A Delsarte–Yudin test of a Reed–Solomon code of length 2 and dimension 2 over GF(5) as a ground state of exp(−r²) on S⁷

N = 25 classical particles lie on the unit sphere in ℝ⁸, and r is the chord between two. The energy E sums exp(−r²) over all 300 pairs, and E₀ is its minimum. The candidate is the values of all polynomials of degree below 2 over GF(5) at 2 fixed points, with each symbol replaced by a vertex of a regular simplex in ℝ⁴ centred at 0 and the whole vector normalized.

Bounds are rounded outwards (lower ones down, upper ones up). Unlike other decimals, differences from a bound (also as percentages) use its printed value.

Words that differ in w places have the inner product 1 − (5/8)w. Any 2 symbols determine a word, so inclusion–exclusion counts its partners as 8 at w = 1, 16 at w = 2.

With t = x·y = 1 − r²/2, a pair has f(t) = exp(2t − 2). The zonal polynomials of S⁷ are P₁ = t, P₂ = (8t² − 1)/7, P₃ = (10t³ − 3t)/7, P₄ = (40t⁴ − 20t² + 1)/21, … Decimals are calculated from unrounded values, and then rounded.
t | partners n | f | P₂ | P₃ | P₄
−1/4 | 16 | 0.082085 | −1/14 | 19/224 | −1/224
3/8 | 8 | 0.286505 | 1/56 | −153/1792 | −523/10752
So E/N = ½ Σ n f = 1.8027. The candidate's structure factors S_k = 1 + Σ n P_k are S₁ = 0, S₂ = 0, S₃ = 375/224, S₄ = 725/1344, so it's a 2-design. Any configuration's S_k are sums of squares, and for h = Σ c_k P_k,
2E/N = 25c₀ − h(1) + Σ n (f − h) + Σ_(k≥1) c_k S_k.
A bound needs h ≤ f and c₁, c₂, … ≥ 0.

Interpolating f at its own −1/4, −1/4, 3/8, 3/8 gives Newton coefficients 0.082085, 0.16417, 0.260643, 0.212573, and h = 0.170337 + 0.331692 P₁ + 0.251312 P₂ + 0.148801 P₃. It proves E₀/N ≥ 1.6781, and misses the candidate by (c₃S₃)/2 ≈ 0.125.

In an ideal 3-design, the 24 partners would have Σt = −1, Σt² = 17/8, Σt³ = −1. Gauss quadrature puts them at the roots of 128t² + 56t − 9, with weights 5.82, 18.18. The divided differences of f at −9/16, −9/16, 1/8, 1/8 are
order 0: 0.0439369, 0.0439369, 0.173774, 0.173774
order 1: 0.0878739, 0.188854, 0.347548
order 2: 0.14688, 0.230828
order 3: 0.122106
Newton's products expand as
t + 9/16 = 9/16 + P₁
(t + 9/16)² = 113/256 + (9/8) P₁ + (7/8) P₂
(t + 9/16)²(t − 1/8) = 175/2048 + (609/1280) P₁ + (7/8) P₂ + (7/10) P₃
So h = 0.168634 + 0.311209 P₁ + 0.235363 P₂ + 0.0854741 P₃. The slack f − h = (t + 9/16)²(t − 1/8)² f⁽⁴⁾(ξ)/24 is nonnegative, like every derivative of f. Hence E₀/N ≥ (25c₀ − h(1))/2 ≈ (25 × 0.168634 − 0.80068)/2, and
1.7075 ≤ E₀/N ≤ 1.8027.

These bounds differ by 0.0952, which is 35% of the 0.270 saved over random positions. Of the slack, 6.9% comes from t = −1/4, 17.9% from t = 3/8 and 75.2% from S₃. The candidate is not a ground state: numerical descent reaches a verified E/N ≤ 1.7135, which is below the candidate's E/N by 0.0892, or 94% of the gap. So 1.7075 ≤ E₀/N ≤ 1.7135.

Lower degrees give 1.49 (degree 1, contacts at −0.042) and 1.65 (degree 2, contacts at −1, 0.049).